Ising model on the ruby lattice, with J₁, J₂, J₃, J₅ and h

The infinite ruby lattice has sites (−1,−1), (2,−1), (1,1), (3,1), (−1,2), (1,3), repeated with periods (5,0) and (0,5), with metric R² = x² + xy + y². Each site has a spin σ = ±1, and H = Σ J σᵢσⱼ − Σ h σᵢ, counting each pair once, with couplings labelled by symmetry class.

class | R² | example | pairs per site
1 | 3 | (2,−1) to (1,1) | 1
2 | 4 | (1,1) to (3,1) | 1
3 | 7 | (4,−1) to (1,1) | 1
5 | 12 | (−1,−1) to (1,1) | 1/2

Bound the ground-state energy per site, E₀, for (J₁, J₂, J₃, J₅, h) = (−4, 4, 1, 1, 3), (8, 5, 3, −4, 1), (3, 1, 1, −1, 7), (20, 6, 13, −21, 4), (10, 5, −7, 2, 30) and (20, −11, −2, −5, 32).

With spatial averages M = ⟨σ⟩ and C = ⟨σᵢσⱼ⟩, the energy per site is E = J₁C₁ + J₂C₂ + J₃C₃ + (1/2)J₅C₅ − hM. An inequality that holds in every state of a small cluster can be averaged over all the cluster's symmetry images. That makes it a linear constraint on these moments in any configuration, periodic or not. Below, a, b, c, … are the values on a cluster's sites, in order, and brackets give the classes of their pairs. Each step adds a constraint that the last optimum violates, and minimizes E again. The steps were picked from a wider search, with the final certificate known.

For (−4, 4, 1, 1, 3), E = −3M − 4C₁ + 4C₂ + C₃ + (1/2)C₅. Term by term, E ≥ −25/2 at the moments (M, C₁, C₂, C₃, C₅) = (1, 1, −1, −1, −1).
On the pair a (1,1), b (3,1) [in class 2], L₁ = ⟨(1−a)(1−b)⟩ = 1 − 2M + C₂ ≥ 0. It was −2 at the last optimum; now linear programming gives E ≥ −19/2 at (0, 1, −1, −1, −1).
On the equilateral triangle a (1,1), b (3,1), c (1,3) [all pairs in class 2], ⟨(a+b+c)²⟩ = 3 + 6C₂ ≥ 1, as the sum is odd, so L₂ = 1 + 3C₂ ≥ 0. It was −2; now E ≥ −47/6 at (1/3, 1, −1/3, −1, −1).
On (4,−1), (1,1) [in class 3], L₃ = ⟨(1−a)(1−b)⟩ = 1 − 2M + C₃ ≥ 0. It was −2/3; now E ≥ −43/6 at (1/3, 1, −1/3, −1/3, −1).
On (−1,−1), (1,1) [in class 5], L₄ = ⟨(1−a)(1−b)⟩ = 1 − 2M + C₅ ≥ 0. It was −2/3; now E ≥ −41/6 at (1/3, 1, −1/3, −1/3, −1/3).
On a (2,−1), b (1,1), c (−1,2), d (−2,1) [ab, bc, cd in class 1; da in 5], one of a = b, b = c, c = d, d ≠ a must fail. Their failure rates obey 3(1 − C₁)/2 + (1 + C₅)/2 ≥ 1, or L₅ = 2 − 3C₁ + C₅ ≥ 0. It was −4/3; now E ≥ −37/6 at (1/3, 1, −1/3, −1/3, 1).
The certificate is E + 37/6 = (1/2)L₁ + (7/6)L₂ + L₃ + (1/2)L₅ + (5/2)(1 − C₁), in which no term is negative. From above, a search of periodic cells suggests σ = −1 only where x − y ≡ 0 mod 3 (18-site cell). Per cell 0 of 18, 12 of 18, 12 of 18 and 0 of 9 pairs are antiparallel, which matches the optimum, so E₀ = −37/6.
Relative to the ordering energy (a uniformly random configuration’s energy minus this one’s), 37/6, the gap went 103%, 54%, 27%, 16%, 11%, 0, and dropping one constraint reopens it to 11% (L₁), 38% (L₂), 11% (L₃) or 11% (L₅). For general couplings the multipliers are (h − 2J₃)/2 on L₁, (2J₂ + 2J₃ − h)/6 on L₂, J₃ on L₃, J₅/2 on L₅ and (−2J₁ − 3J₅)/2 on (1 − C₁). Varying h alone, the proof holds for 2 ≤ h ≤ 10. Above 10 the structure is beaten by σ = +1 everywhere, with moments (1, 1, 1, 1, 1).

For (8, 5, 3, −4, 1), E = −M + 8C₁ + 5C₂ + 3C₃ − 2C₅. With L₁ to L₅, E ≥ −44/3 at (0, −1, −1/3, −1, 1).
On (2,−1), (1,1), (3,1) [ab in 1; bc in 2; ac in 3], (a+b+c)² ≥ 1 gives L₆ = 1 + C₁ + C₂ + C₃ ≥ 0. It was −4/3; now E ≥ −11 at (1/3, −1, −1/3, 1/3, 1).
On (2,−1), (1,1) [in class 1], L₇ = ⟨(1−a)(1−b)⟩ = 1 − 2M + C₁ ≥ 0. It was −2/3; now E ≥ −32/3 at (0, −1, −1/3, 1/3, 1).
On a (2,−1), b (−2,1), c (−1,2), d (1,1) [bc, cd, da in 1; ab in 5], one of a = b, b ≠ c, c ≠ d, d ≠ a must fail. Their failure rates obey (1 − C₅)/2 + 3(1 + C₁)/2 ≥ 1, or L₈ = 2 + 3C₁ − C₅ ≥ 0. It was −2; now E ≥ −23/3 at (1/3, −1/3, −1/3, −1/3, 1).
On the rectangle a (2,−1), b (4,−1), c (1,1), d (3,1) [ac, bd in 1; ab, cd in 2; ad, bc in 3], ⟨(a+b+c+d−1)²⟩ = 5 − 8M + 4C₁ + 4C₂ + 4C₃ ≥ 1, so L₉ = 1 − 2M + C₁ + C₂ + C₃ ≥ 0. It was −2/3; now E ≥ −22/3 at (0, −1/3, −1/3, −1/3, 1).
The certificate is E + 22/3 = (2/3)L₂ + (5/2)L₆ + (5/3)L₈ + (1/2)L₉ + (1/3)(1 − C₅). Take σ = −1 only where 4x + y ≡ 0, 3, 7 mod 10 (12-site cell). Per cell 8 of 12, 8 of 12, 8 of 12 and 0 of 6 pairs are antiparallel, which matches the optimum, so E₀ = −22/3.
Relative to the ordering energy, 22/3, the gap went 100%, 50%, 45%, 4.5%, 0, and dropping one constraint reopens it to 18% (L₂), 36% (L₆), 45% (L₈) or 4.5% (L₉). The simpler choice of σ = −1 only where x ≡ 1, 3 mod 5 (6-site cell) has moments (0, −1, 1, −1, −1), so the certificate's nonzero terms are L₂ = 4 and 1 − C₅ = 2, and it lies (2/3)·4 + (1/3)·2 = 10/3 above the lower bound.

For (3, 1, 1, −1, 7), E = −7M + 3C₁ + C₂ + C₃ − (1/2)C₅. With L₁ to L₉, E ≥ −4 at (1/2, 0, 0, 0, 1).
The certificate is E + 4 = (1/4)L₁ + (1/4)L₃ + (9/4)L₇ + (3/4)L₉ + (1/2)(1 − C₅). Take σ = −1 only at (4,−3), (−1,−1), (1,1), (6,3), (2,4), (−2,6), with periods (10,0), (0,10) (24-site cell). Per cell 12 of 24, 12 of 24, 12 of 24 and 0 of 12 pairs are antiparallel, which matches the optimum, so E₀ = −4.
Relative to the ordering energy, 4, dropping one constraint reopens the gap to 4.2% (L₁), 13% (L₃), 63% (L₇) or 13% (L₉). For general couplings the multipliers are (2J₂ + h − 2J₁ − 2J₃)/4 on L₁, (2J₃ + h − 2J₁ − 2J₂)/4 on L₃, (2J₁ − 2J₂ − 2J₃ + h)/4 on L₇, (2J₁ + 2J₂ + 2J₃ − h)/4 on L₉ and −J₅/2 on (1 − C₅). Varying h alone, the proof holds for 6 ≤ h ≤ 10. Below 6 the structure is beaten by σ = −1 only at (4,−3), (−1,−1), (1,1), (3,1), (1,3), (−3,4), with periods (5,5), (−5,10) (18-site cell), with moments (1/3, −1/3, 1/3, −1/3, 1). Above 10 it is beaten by σ = +1 everywhere, with moments (1, 1, 1, 1, 1).

For (20, 6, 13, −21, 4), E = −4M + 20C₁ + 6C₂ + 13C₃ − (21/2)C₅. With L₁ to L₉, E ≥ −169/6 at (0, −1/3, 1/3, −1, 1).
On a (1,3), b (3,1), c (2,−1), d (−2,1), e (−1,2) [de in 1; ab in 2; bc, ea in 3; cd in 5], one of a = b, b ≠ c, c = d, d ≠ e, e ≠ a must fail. Their failure rates obey (1 − C₂)/2 + 2(1 + C₃)/2 + (1 − C₅)/2 + (1 + C₁)/2 ≥ 1, or L₁₀ = 3 + C₁ − C₂ + 2C₃ − C₅ ≥ 0. It was −2/3; now E ≥ −479/18 at (0, −1/3, 1/9, −7/9, 1).
On a (2,−1), b (4,−1), c (−2,1), d (1,1), e (3,1), f (−1,2), g (1,3), add these lines, whose means follow the arrows:
  2(ad + be) + cf + df → 6C₁
  2(ab + de) − (dg + eg) → 2C₂
  2(ae + bd) → 4C₃
  −2ac → −2C₅
  ef − bg → 0, in a further class 6, with R² = 13
  bf − cg → 0, in a further class 7, with R² = 19
Over 2⁷ states the least sum is −6, so L₁₁ = 3 + 3C₁ + C₂ + 2C₃ − C₅ ≥ 0. It was −4/9; now E ≥ −49/2 at (1/6, −1/3, 1/3, −2/3, 1).
The certificate is E + 49/2 = L₈ + 2L₉ + (3/4)L₁₀ + (19/4)L₁₁ + 4(1 − C₅). Take σ = −1 only at (−1,−3), (4,−3), (−3,−1), (−1,−1), (1,1), (3,1), (1,3), (6,3), (−3,4), (3,6), with periods (10,0), (0,10) (24-site cell). Per cell 16 of 24, 8 of 24, 20 of 24 and 0 of 12 pairs are antiparallel, which matches the optimum, so E₀ = −49/2.
Relative to the ordering energy, 49/2, the gap went 15%, 8.6%, 0, and dropping one constraint reopens it to 2.0% (L₈), 1.4% (L₉) or 8.6% (L₁₁). Dropping just L₁₀ costs nothing. As C₂ = 1/3 − (1/3)L₈ − (1/2)L₁₀ + (1/2)L₁₁ + (1/3)(1 − C₅), any configuration within ε of E₀ has 1/3 − (2/3)ε ≤ C₂ ≤ 1/3 + (2/19)ε.

For (10, 5, −7, 2, 30), E = −30M + 10C₁ + 5C₂ − 7C₃ + C₅. With L₁ to L₁₁, E ≥ −67/3 at (1/3, −1/3, −1/3, 1, −1/3).
On a (1,−2), b (−1,−1), c (2,−1), d (−2,1), e (1,1), f (3,1), g (−1,2), k (1,3), add:
  −(f + k) − 2(c + g) − 3(a + b + d + e) → −18M
  ab + ac + bd + dg → 4C₁
  6fk + ef + ek → 8C₂
  −6(cf + gk) → −12C₃
  ag + be + cd → 3C₅
  ad + ae + bc + bg + de − 5cg → 0, in a further class 4, with R² = 9
Over 2⁸ states the least sum is −19, so L₁₂ = 19 − 18M + 4C₁ + 8C₂ − 12C₃ + 3C₅ ≥ 0. It was −4; now E ≥ −65/3 at (2/3, 1/3, 1/3, 1, 1/3).
The certificate is E + 65/3 = (11/3)L₁ + (1/2)L₄ + (28/3)L₇ + (1/6)L₁₂ + 5(1 − C₃). Take σ = −1 only where y ≡ 2, 3 mod 10 (12-site cell). Per cell 4 of 12, 4 of 12, 0 of 12 and 2 of 6 pairs are antiparallel, which matches the optimum, so E₀ = −65/3.
Relative to the ordering energy, 65/3, the gap went 3.1%, 0, and dropping one constraint reopens it to 8.5% (L₁), 1.5% (L₄), 52% (L₇) or 3.1% (L₁₂). As C₂ = 1/3 − (1/3)L₁ − (1/2)L₄ − (2/3)L₇ + (1/6)L₁₂ − 2(1 − C₃), any configuration within ε of E₀ has 1/3 − ε ≤ C₂ ≤ 1/3 + ε.

For (20, −11, −2, −5, 32), E = −32M + 20C₁ − 11C₂ − 2C₃ − (5/2)C₅. With L₁ to L₁₂, E ≥ −197/6 at (1/3, −1/3, 1, 1, 1).
On the sites of L₆, (a+b−c)² ≥ 1 gives L₁₃ = 1 + C₁ − C₂ − C₃ ≥ 0. It was −4/3; now E ≥ −181/6 at (1/3, −1/3, 1, −1/3, 1).
On (1,1), (4,2), (1,3) [ac in 2; bc in 3; ab in 6], (b+c−a)² ≥ 1 gives 1 − C₂ + C₃ − C₆ ≥ 0. On (2,−1), (−2,1), (1,3) [ab in 5; ac in 6; bc in 7], (a−b+c)² ≥ 1 gives 1 − C₅ + C₆ − C₇ ≥ 0. On a (4,−1), b (1,1), c (−1,2), d (2,4) [bc in 1; ab in 3; bd in 6; ac, ad, cd in 7], ⟨(a+b+c+d−1)²⟩ = 5 − 8M + 2C₁ + 2C₃ + 2C₆ + 6C₇ ≥ 1, so 2 − 4M + C₁ + C₃ + C₆ + 3C₇ ≥ 0. Adding these three with weights 4, 3 and 1 cancels C₆ and C₇ and leaves L₁₄ = 9 − 4M + C₁ − 4C₂ + 5C₃ − 3C₅ ≥ 0. It was −4/3; now E ≥ −59/2 at (1/2, 0, 1, 0, 1).
The certificate is E + 59/2 = 15L₇ + (9/2)L₁₃ + (1/2)L₁₄ + (9/2)(1 − C₂) + (1 − C₅). Take σ = −1 only at (−1,−3), (−3,−1), (−1,−1), (1,1), (3,1), (1,3), with periods (10,0), (0,10) (24-site cell). Per cell 12 of 24, 0 of 24, 12 of 24 and 0 of 12 pairs are antiparallel, which matches the optimum, so E₀ = −59/2.
Relative to the ordering energy, 59/2, the gap went 11%, 2.3%, 0, and dropping one constraint reopens it to 18% (L₇), 11% (L₁₃) or 2.3% (L₁₄). The simpler choice of σ = +1 everywhere has moments (1, 1, 1, 1, 1), so the certificate's nonzero term is L₁₄ = 4, and it lies (1/2)·4 = 2 above the lower bound.

The searches whose results were kept took 0.8 s.